Lower bounds from smaller clusters, for a negative biexciton with hole masses 3 and 2 and electron masses 1.5, 1 and 1 in a plane

Five point charges move in a continuous plane, with H = Σ pᵢ²/2mᵢ + Σᵢ<ⱼ qᵢqⱼ/rᵢⱼ and ħ = 1. Particles 1 to 5 have charges +1, +1, −1, −1, −1 and masses 3, 2, 1.5, 1, 1. E is the bottom of the spectrum, at zero total momentum, with identical particles symmetric in space. Labels such as 13 name groups of particles. Bound E by splitting H.

Bounds are rounded outwards (lower ones down, upper ones up), with each ν in the sums over pairs rounded down. Gaps, and percentages of them, come from the printed numbers.

If H is split into pieces, E is at least the sum of their ground energies. An attraction −g/r with kinetic energy νk²/2, where the momentum k is conjugate to the separation, has the ground energy −2g²/ν. An isolated pair has ν = 1/mᵢ + 1/mⱼ:
attracting pairs | g | ν | energy alone
13 | 1 | 1 | −2
14, 15 | 1 | 4/3 | −1.5
23 | 1 | 7/6 | −12/7
24, 25 | 1 | 1.5 | −4/3

Drop the repulsions (12, 34, 35, 45) and divide each particle's kinetic energy equally among its attractions. Rounded down, the pairs get ν₁₃ = 4/9; ν₁₄ = ν₁₅ = 11/18; ν₂₃ = 0.5; ν₂₄ = ν₂₅ = 2/3, so E ≥ −2[1/(4/9) + 2 × 1/(11/18) + 1/0.5 + 2 × 1/(2/3)] ≥ −21.046. Better, particle 1 gives 0.58 to 13, 0.21 to 14 and 0.21 to 15; 2 gives 0.62 to 23, 0.19 to 24 and 0.19 to 25; 3 gives 0.59 to 13 and 0.41 to 23; 4 gives 0.51 to 14 and 0.49 to 24; 5 gives 0.51 to 15 and 0.49 to 25. Then ν₁₃ = 0.5866; ν₁₄ = ν₁₅ = 0.58; ν₂₃ = 7/12; ν₂₄ = ν₂₅ = 0.585, and E ≥ −2[1/0.5866 + 2 × 1/0.58 + 1/(7/12) + 2 × 1/0.585] ≥ −20.573.

At zero total momentum p₁ can be eliminated, and any combination Σcₙpₙ with cⱼ − cᵢ = 1 (and c₁ = 0) is conjugate to the separation of i and j. A semidefinite program picks
k₁₃ = 0.457p₂ + p₃ + 0.296p₄ + 0.296p₅, ν₁₃ = 0.728
k₁₄ = 0.333p₂ + 0.21p₃ + p₄ + 0.215p₅, ν₁₄ = 0.863
k₁₅ = 0.333p₂ + 0.21p₃ + 0.215p₄ + p₅, ν₁₅ = 0.863
k₂₃ = −0.527p₂ + 0.473p₃ − 0.15p₄ − 0.15p₅, ν₂₃ = 0.78
k₂₄ = −0.388p₂ − 0.105p₃ + 0.612p₄ − 0.108p₅, ν₂₄ = 0.901
k₂₅ = −0.388p₂ − 0.105p₃ − 0.108p₄ + 0.612p₅, ν₂₅ = 0.901
To three decimals, Σνk² is 0.831p₂² + 0.998p₃² + 1.332p₄² + 1.332p₅² + 0.665p₂·p₃ + 0.666p₂·p₄ + 0.666p₂·p₅ + 0.665p₃·p₄ + 0.665p₃·p₅ + 0.667p₄·p₅, and twice the kinetic energy is 0.833p₂² + p₃² + 1.333p₄² + 1.333p₅² + 0.667p₂·p₃ + 0.667p₂·p₄ + 0.667p₂·p₅ + 0.667p₃·p₄ + 0.667p₃·p₅ + 0.667p₄·p₅. Unrounded, the latter minus the former is positive semidefinite. So E ≥ −2[1/0.728 + 2 × 1/0.863 + 1/0.78 + 2 × 1/0.901] ≥ −14.386.

A triple can also keep part of a repulsion. Each takes a positive part of the kinetic form, which fixes its three ν (rounded here, with their shares of the isolated values; the rest of each is spent in triples that lack that pair). Its energy is at least inf (hφ)/φ for its Hamiltonian h and any φ > 0 (Barta). Here log φ is a polynomial of 255 terms in compactified distances, and Bernstein expansions verify the infimum. With optimized shares:
134 (and likewise 135): potential −0.345/r₁₃ − 0.41/r₁₄ + 0.5/r₃₄, with ν₁₃ = 0.2942 (29%), ν₁₄ = 0.4155 (31%), ν₃₄ = 0.1223 (7.3%). Its pair 14 alone would have −0.8091, and the triple is above −0.8237.
145: potential −0.38/r₁₄ − 0.38/r₁₅ + 0.49/r₄₅, with ν₁₄ = 0.3868 (29%), ν₁₅ = 0.3868 (29%), ν₄₅ = 0.1790 (9.0%). Its pair 14 alone would have −0.7466, and the triple is above −0.7579.
234 (and likewise 235): potential −0.335/r₂₃ − 0.39/r₂₄ + 0.5/r₃₄, with ν₂₃ = 0.3195 (27%), ν₂₄ = 0.4330 (29%), ν₃₄ = 0.0651 (3.9%). Its pair 24 alone would have −0.7025, and the triple is above −0.7125.
245: potential −0.39/r₂₄ − 0.39/r₂₅ + 0.51/r₄₅, with ν₂₄ = 0.4253 (28%), ν₂₅ = 0.4253 (28%), ν₄₅ = 0.1560 (7.8%). Its pair 24 alone would have −0.7153, and the triple is above −0.7257.
123: potential −0.31/r₁₃ − 0.33/r₂₃ + 0.47/r₁₂, with ν₁₃ = 0.3072 (31%), ν₂₃ = 0.3481 (30%), ν₁₂ = 0.0101 (1.2%). Its pair 23 alone would have −0.6257, and the triple is above −0.6298.
124 (and likewise 125): potential −0.21/r₁₄ − 0.22/r₂₄ + 0.265/r₁₂, with ν₁₄ = 0.2888 (22%), ν₂₄ = 0.3076 (21%), ν₁₂ = 0.0069 (0.83%). Its pair 24 alone would have −0.3147, and the triple is above −0.3570.
So E ≥ −2 × 0.8237 − 0.7579 − 2 × 0.7125 − 0.7257 − 0.6298 − 2 × 0.3570 ≥ −5.900.

From above, 300 correlated Gaussians give E ≤ −3.918, in ball arithmetic. Relative to that energy:
pieces | E ≥ | gap | seconds
pairs, equal shares | −21.046 | 437% | –
pairs, tuned shares | −20.573 | 425% | –
pairs, mixed momenta | −14.386 | 267% | 0.03
triples | −5.900 | 51% | 230
Thus −5.900 ≤ E ≤ −3.918, from the row for triples. Triples close 81% of the gap that pairs leave.

The rest is uncertified. The triples' own trial energies add up to −5.821, so up to about 4.0% of their gap comes from bounding them, and the rest from the splitting. With the repulsions dropped, the best triples would give about −13.6. In the Gaussian state the repulsion is 1.48 (12), 2.38 (34, 35) and 0.982 (45), or 46% of the pairs' gap of 10.468. Each triple's mean in that state exceeds its bound. The last column is the loss, relative to |E|, of the best splitting without that triple and its copies.
triple | mean | excess, over all copies | loss without it
134 (×2) | −0.6031 | 0.4412 | 23%
145 | −0.5081 | 0.2498 | 9.2%
234 (×2) | −0.4556 | 0.5138 | 21%
245 | −0.4811 | 0.2446 | 9.5%
123 | −0.4520 | 0.1778 | 12%
124 (×2) | −0.1802 | 0.3536 | 18%

The relaxations' optimal ⟨1/r⟩, beside the Gaussian state's:
pairs | coupling | pairs' optimum | triples' optimum | Gaussians
12 | +1 | dropped | 0.98 | 1.48
13 | −1 | 5.49 | 2.8 | 2.91
14, 15 | −1 | 4.63 | 2.3 | 1.87
23 | −1 | 5.13 | 2.5 | 2.38
24, 25 | −1 | 4.44 | 2.2 | 1.83
34, 35 | +1 | dropped | 0.60 | 1.19
45 | +1 | dropped | 0.54 | 0.982